Order of two Bloch levels at Γ in a rectangular lattice with plane group p2gg

A particle in the infinite continuum has H = −∇² + V, with

V = −4 C₁ + 3 C₂
C₁ = cos x cos y
C₂ = sin x sin 2y

The coordinates are the phases bᵢ·r of the cell's reciprocal basis, so ∇² = ∂x² + 2∂y², with energies in units of ħ²b₁²/2m. Reciprocal vectors G = (h, j) have integer entries, and |G|² = h² + 2j².

At Bloch vector k = (0, 0), sector A is even under (x, y) → (−x + π, y + π), and odd under (−x, −y). Sector B is odd under (−x + π, y + π) and (x + π, −y + π). Bound their lowest levels, E_A and E_B, and Δ = E_B − E_A.

Bounds are rounded outwards (lower ones down, upper ones up). Percentages, and bounds on Δ for this V, come from the printed numbers.

Term by term V ≥ −(4×1 + 3×1) = −7, and subdividing the cell proves V ≥ v = −4.34.

Sector A has symmetrized waves of kinetic energy 1, 3, 6, …, of which eleven are needed.

function | kinetic energy t | mean square
f₁ = sin x | 1 | 1/2
f₂ = cos x sin y | 3 | 1/4
f₃ = sin 2x cos y | 6 | 1/4
f₄ = sin 2y | 8 | 1/2
f₅ = sin 3x | 9 | 1/2
f₆ = sin x cos 2y | 9 | 1/4
f₇ = cos 3x sin y | 11 | 1/4
f₈ = cos 2x sin 2y | 12 | 1/4
f₉ = sin 3x cos 2y | 17 | 1/4
f₁₀ = cos x sin 3y | 19 | 1/4
f₁₁ = cos 3x sin 3y | 27 | 1/4

C₁f₁ = (1/2) f₃
C₂f₁ = (1/2) f₄ − (1/2) f₈
Vf₁ = −2 f₃ + 1.5 f₄ − 1.5 f₈
C₁f₃ = (1/4) f₁ + (1/4) f₅ + (1/4) f₆ + (1/4) f₉
C₂f₃ = (1/4) f₂ − (1/4) f₇ + (1/4) f₁₀ − (1/4) f₁₁
Vf₃ = −f₁ + 0.75 f₂ − f₅ − f₆ − 0.75 f₇ − f₉ + 0.75 f₁₀ − 0.75 f₁₁

So f₁ has energy θ = 1, and squared couplings (after normalization) w₃ = 2²/2 = 2, w₄ = 1.5² = 2.25 and w₈ = 1.5²/2 = 1.125. Orthogonal to f₁ and f₃, H ≥ t + v ≥ 3 − 4.34 = −1.34. So E = −1.44 is a lower bound if the Schur complement of H − E on f₁ and f₃ is nonnegative. Each other function lowers that by at most the product of its couplings over t + v − E, which leaves 1/2 × [[a, b], [b, c]], with
a = 2.44 − 2.25/5.1 − 1.125/9.1 ≥ 1.875
c = 3.72 − 0.28125/0.1 − 1.5/6.1 − 0.28125/8.1 − 0.5/14.1 − 0.28125/16.1 − 0.28125/24.1 ≥ 0.562
b = −1
As a > 0 and ac ≥ b², E_A ≥ −1.44. From above, f₁ + u f₃ has energy (1 − 2 u + 3 u²)/(1 + 0.5 u²), and u = 0.37 gives E_A ≤ 0.63.

Sector B starts at t = 1, 2, 3, …, of which seven are needed.

function | t | mean square
g₁ = cos x | 1 | 1/2
g₂ = cos y | 2 | 1/2
g₃ = sin x sin y | 3 | 1/4
g₄ = cos 2x cos y | 6 | 1/4
g₅ = cos x cos 2y | 9 | 1/4
g₆ = sin 2x sin 2y | 12 | 1/4
g₇ = sin x sin 3y | 19 | 1/4

C₁g₁ = (1/2) g₂ + (1/2) g₄
C₂g₁ = (1/2) g₆
Vg₁ = −2 g₂ − 2 g₄ + 1.5 g₆
C₁g₂ = (1/2) g₁ + (1/2) g₅
C₂g₂ = (1/2) g₃ + (1/2) g₇
Vg₂ = −2 g₁ + 1.5 g₃ − 2 g₅ + 1.5 g₇

Here θ = 1, and w₂ = 2² = 4, w₄ = 2²/2 = 2 and w₆ = 1.5²/2 = 1.125. Keeping g₁ and g₂, with E = −1.96 below 3 − 4.34:
a = 2.96 − 2/3.62 − 1.125/9.62 ≥ 2.29
c = 3.96 − 1.125/0.62 − 2/6.62 − 1.125/16.62 ≥ 1.775
b = −2
As a > 0 and ac ≥ b², E_B ≥ −1.96. From above, g₁ + u g₂ has energy (1 − 4 u + 2 u²)/(1 + u²), and u = 0.78 gives E_B ≤ −0.56.

So far −2.59 ≤ Δ ≤ 0.88, which leaves the order open. Now let P project on a sector's n functions of least kinetic energy, listed above or not. Ritz's upper bound ignores the rest. Schur's lower bound keeps the couplings to them, but lowers V to −4.34 among them. Aronszajn's lowers W = V + 4.34 ≥ 0 to WP(PWP)⁻¹PW, and also bounds the second level, which Temple's inequality needs.

sector | n | Ritz (upper) | Schur | Aronszajn | Temple | (upper − best lower)/splitting | time
A | 1 | 1.00 | −1.35 | −1.35 | no bound | 197% | 3 ms
A | 3 | 0.62 | −0.24 | −0.06 | −1.75 | 57% | 3 ms
A | 7 | 0.25 | 0.12 | 0.14 | −0.25 | 9.2% | 3 ms
A | 16 | 0.1733 | 0.1703 | 0.1704 | 0.1358 | 0.24% | 4 ms
A | 36 | 0.1707029 | 0.1707007 | 0.1707007 | 0.1706390 | 0.00018% | 5 ms
B | 1 | 1.00 | −3.38 | −2.56 | no bound | 299% | 3 ms
B | 3 | −0.68 | −1.28 | −1.16 | −2.45 | 40% | 3 ms
B | 7 | −0.92 | −1.06 | −1.04 | −1.36 | 10% | 3 ms
B | 17 | −1.01893 | −1.01953 | −1.01951 | −1.02575 | 0.049% | 3 ms
B | 38 | −1.01946554 | −1.01946584 | −1.01946584 | −1.01947298 | 2.5×10⁻⁵% | 4 ms

Hence −1.19016874 ≤ Δ ≤ −1.19016624, and B is lower. Among all the levels at this k (uncertified), E_A is band 3 and E_B is band 2.

First-order perturbation theory gives Δ = 0, missing the splitting. Second order gives 1 − 2/5 − 2.25/7 − 1.125/11 ≈ 0.1763 for A, which is provably too high, by about 0.47% of |Δ|. For B it gives 1 − 4/1 − 2/5 − 1.125/11 ≈ −3.5023, which is provably too low, by about 209% of |Δ|.

By Hellmann–Feynman, ⟨C⟩ is a level's slope in that term's amplitude. Every term has mean 0 in f₁ and g₁. The means in the converged states are uncertified, and the last column is proved.

term | mean in state A | in state B | Δ without the term
C₁ | 0.21 | 0.60 | [0.303, 0.304]
C₂ | −0.27 | −0.11 | [−1.47, −1.46]

Removing C₁ reverses the order.